Freezing one spin at a time: a lower bound for a 12-site piece of the triangular lattice in the Hubbard model

The sites, with one orbital each, lie on a triangular grid:

 1   2       3   4
   5   6   7   8   9
        10
      11  12

The 18 nearest-neighbour bonds are 1–2, 3–4, 5–6–7–8–9, 10–11–12, 1–5, 2–5, 2–6, 3–7, 3–8, 4–8, 4–9, 6–10, 7–10 and 10–12. The Hamiltonian is H = −t Σ hᵢⱼ + U Σ nᵢ↑nᵢ↓, where hᵢⱼ = Σσ (c†ᵢσ cⱼσ + h.c.) hops along a bond. Here t = 1 and U = 8, so energies are in units of t.

We bound E₀, the lowest energy of this finite lattice model with 12 electrons, from below using only 12×12 matrices.

Bounds are rounded outwards (lower ones down, upper ones up), unless marked “about”. Gaps and percentages come from the printed numbers.

The one-electron levels are −3.277, −2.647, −2.065, −0.905, −0.076, 0.566, 1 (three times), 1.549, 1.856 and 2, so 12 free electrons close a shell below a gap of 0.434. Minimizing the one-body part and the interaction separately gives about −16.81. From above, the best determinant found, which breaks spin symmetry with |n↑ − n↓| up to 0.97, gives −3.231 and a Lanczos vector of spin 0 over 853,776 determinants gives E₀ ≤ −4.407, a correlation energy of 1.176.

Every multiplet has a state with six electrons of each spin. Write H = H↑ + H↓, where H↑ has the up spins' one-body terms and half of the interaction. The down electrons don't move in H↑ (a Falicov–Kimball model), so its minimum is found by freezing them on six sites, raising those by 4, and filling the lowest six levels. H↓ has the same minimum. There are 924 patterns, in 490 symmetry classes, and all were bounded in interval arithmetic in 0.02 s. These are the lowest eight and the highest two. A bond is cut if just one of its ends holds a frozen electron.

frozen on | equivalent patterns | bonds cut | moving electrons there | energy ≥
{2, 4, 5, 7, 8, 10} | 1 | 13 | 0.59 | −3.0922
{2, 4, 5, 8, 10, 11} | 2 | 13 | 0.61 | −3.0449
{2, 3, 5, 8, 10, 11} | 2 | 13 | 0.60 | −3.0327
{2, 4, 5, 7, 8, 11} | 2 | 13 | 0.59 | −3.0267
{2, 3, 5, 8, 9, 10} | 1 | 13 | 0.58 | −3.0026
{1, 4, 6, 8, 10, 11} | 2 | 13 | 0.57 | −2.9066
{2, 4, 6, 8, 10, 11} | 4 | 12 | 0.60 | −2.8995
{2, 4, 7, 8, 10, 11} | 4 | 12 | 0.59 | −2.8956
{1, 2, 5, 6, 7, 10} | 1 | 4 | 1.16 | −1.1491
{3, 4, 6, 7, 8, 9} | 1 | 4 | 0.44 | −1.1159

With {2, 4, 5, 7, 8, 10} frozen, the filled levels are −1.617, −1.217, −1, −0.229, −0.029 and 1, and the next is 3.331. No pattern cuts more than its 13 bonds. Before rounding, the filled levels add up to the table's first energy, so E₀ ≥ 2×(−3.0922) = −6.1844. That closes 86% of the distance from −16.81 to the upper bound and leaves 151% of the correlation energy.

Nothing yet makes the frozen and the moving electrons share one density, as the two spins do at Sᶻ = 0 in any multiplet. Adding Σ wᵢ(nᵢ↑ − nᵢ↓) to H↑ and subtracting it from H↓ leaves H unchanged, and keeps the halves mirror images. A moving electron now pays wᵢ and a frozen one −wᵢ. The table gives mean densities per spin and site for the pattern above, each rounded on its own, and tuned values of w, with w₁ = 0.

equivalent sites | frozen | moving | trial state | w
1 | 0 | 0.89 | 0.49 | 0
2, 5 | 1 | 0.09 | 0.51 | 0
3 | 0 | 0.84 | 0.49 | −0.03
4 | 1 | 0.09 | 0.51 | −0.04
6 | 0 | 0.83 | 0.50 | 0.09
7 | 1 | 0.10 | 0.50 | −0.04
8 | 1 | 0.11 | 0.50 | −0.13
9 | 0 | 0.90 | 0.49 | 0
10 | 1 | 0.10 | 0.50 | −0.05
11, 12 | 0 | 0.97 | 0.49 | −0.01

lowest patterns now | bonds cut | filled levels' sum ≥ | Σw over the pattern | energy ≥
{1, 4, 6, 8, 10, 11} | 13 | −2.9920 | −0.14 | −2.8520
{1, 4, 6, 7, 8, 11} | 13 | −2.9785 | −0.13 | −2.8485
{2, 4, 6, 8, 10, 11} | 12 | −2.9835 | −0.14 | −2.8435
{1, 3, 6, 9, 10, 11} | 13 | −2.8421 | 0 | −2.8421
{2, 4, 6, 7, 8, 11} | 12 | −2.9703 | −0.13 | −2.8403
{2, 3, 5, 8, 10, 11} | 13 | −3.0588 | −0.22 | −2.8388

So E₀ ≥ 2×(−2.8520) = −5.7040, and the gap shrinks by 27%, to 110% of the correlation energy. For other U and electron numbers N the same steps give:

U | N | a lowest pattern at w = 0 | bonds cut | E₀ ≥ | with tuned w | E₀ ≤ (determinant)
−4 | 12 | {1, 3, 6, 7, 9, 11} | 13 | −33.652 | −33.039 | −31.036
0.5 | 12 | {2, 5, 8, 10, 11, 12} | 10 | −15.692 | −15.307 | −15.222
2 | 12 | {2, 4, 5, 8, 10, 11} | 13 | −12.653 | −11.858 | −10.650
4 | 12 | {2, 4, 5, 8, 10, 11} | 13 | −9.652 | −8.928 | −6.258
16 | 12 | {2, 4, 5, 7, 8, 10} | 13 | −3.359 | −3.142 | −1.623
8 | 6 | {9, 11, 12} | 4 | −14.147 | −13.359 | −10.365
8 | 8 | {1, 3, 9, 11} | 9 | −13.388 | −12.697 | −9.263
8 | 10 | {1, 2, 4, 8, 11} | 10 | −10.580 | −10.187 | −6.950
8 | 14 | {2, 3, 4, 6, 7, 8, 10} | 7 | 5.217 | 5.871 | 9.392
8 | 16 | {2, 3, 5, 6, 7, 8, 9, 10} | 7 | 20.412 | 21.168 | 23.106
8 | 18 | {2, 3, 4, 6, 7, 8, 9, 10, 11} | 5 | 37.721 | 38.804 | 39.596